Stark shift of thiophene-3-thiol at 10 kV/cm

Treat thiophene-3-thiol (SMILES Sc1ccsc1), with the dihedral C(also bonded to H and S)–C–S–H near 0°, as a rigid rotor with principal axes a, b and c, ignoring nuclear spin and any torsion or inversion (whose tunnelling can average away a component of a real dipole). Its calculated dipole (B3LYP/def2-SVPD) is 0.39 D along the a axis and 0.33 D along the b axis. With no angular momentum about the field, a state is a function of the field's direction n = (x, y, z) in the frame (a, b, c). In GHz, with its rounded rotational constants, a coupling of 0.5034 per D·kV/cm and L = −i n×∇ on the unit sphere,

H = 6.98 L_x² + 1.48 L_y² + 1.22 L_z² − 1.96x − 1.66y.

Bound its lowest eigenvalue E, and how well 10 kV/cm orients the dipole. All claims are about this model, not about experiment.

Bounds, including derived ones and any figure marked "at least", are rounded outwards (lower ones down, upper ones up), and the field term's minimum is rounded down. Gaps and percentages come from the printed bounds.

The field term alone gives E ≥ −2.56851. To use the kinetic energy, take Barta's bound E ≥ min Hψ/ψ with ψ = exp(k·n). The linear part of this local energy is (2.7k_x − 1.96)x + (8.2k_y − 1.66)y, when k_z = 0, and the rest is −6.98(n×k)_x² − 1.48(n×k)_y² − 1.22(n×k)_z². Cancelling the linear part, with k ≈ (0.726, 0.202, 0), proves E ≥ −1.066. The better choice k = (0.52, 0.18, 0) has

Hψ/ψ ≈ −0.556x − 0.184y − 0.0395x² + 0.2284xy − 0.3299y² − 0.6263z².

Add 0.627(x² + y² + z² − 1), which is zero, and complete the squares:

0.5875(x + 0.1944y − 0.4732)² + 0.2749(y − 0.1381)² + 0.000656z² − 0.7638.

Done in exact fractions, this gives E ≥ −0.764.

From above, k = (0.64, 0.19, 0) has |⟨n⟩| = coth 2|k| − 1/(2|k|) = 0.399798, with |k| = 0.667608, and energy (0.399798/0.667608)(1.35·0.64² + 4.1·0.19² − 1.96·0.64 − 1.66·0.19). Hence E ≤ −0.5203.

For a convergent ladder, keep the spherical harmonics up to J, and within the rest replace the field term by its minimum, about −2.56851. That lowers H and leaves only shell J + 1 coupled; higher shells lie above 1.22(J + 2)(J + 3) − 2.56851. At J = 0 the coupled levels solve E = −1.96²/[3(0.131 − E)] − 1.66²/[3(5.631 − E)], the rest of shell 1 lies at 5.891, and the bound is the least of all these.

J | lower | Ritz (upper) | gap/|E| | time
0 | −1.2 | 0 | 229% | 5 ms
1 | −0.531 | −0.505 | 5.0% | 5 ms
2 | −0.52400 | −0.52383 | 0.032% | 6 ms
3 | −0.52397956 | −0.52397921 | 6.7×10⁻⁵% | 6 ms
4 | −0.52397953 | −0.52397952 | 1.9×10⁻⁶% | 7 ms

So the exponentials miss E by 46% from below and 0.70% from above, and the ladder passes them at J = 1 and J = 2. Second-order perturbation theory, −(1.96²/2.7 + 1.66²/8.2)/3 = −0.5863, is too low by at least 0.062. Harmonic libration about the field, with quanta 2.503 and 4.405, gives half their sum less 2.56851, or 0.8855, too high by at least 1.4. Taken alone, the dipole along a gives [−0.42613, −0.42612] and the dipole along b gives [−0.11108, −0.11107]; their sum is too low by at least 0.013.

E is concave in the field, and its slope against the relative field is −√(1.96² + 1.66²)⟨cos⟩, for the angle between dipole and field. At 9.9 and 10.1 kV/cm it is at least −0.51451 and −0.533514, against at most −0.523979 midway. So (−0.51451 + 0.523979)/0.01 ≤ √(1.96² + 1.66²)⟨cos⟩ ≤ (−0.523979 + 0.533514)/0.01, and for thiophene-3-thiol ⟨cos⟩ lies in [0.3686, 0.3713]. The last Ritz state has ⟨n⟩ = (0.385, 0.117, 0), uncertified, for a dipole along (0.763, 0.646, 0). The next eigenvalue of this H, 2.7 above E without a field, lies in [2.864822, 2.864823] by the last row's matrices, which is 3.38880 to 3.38881 above it.

Gaps and ratios use the printed bounds unless stated. Intermediate decimals and uncertified values are each rounded from full precision, but the libration estimate uses the printed ones. The comparisons with E use the table's best bounds, which are tighter than the worked exponentials'.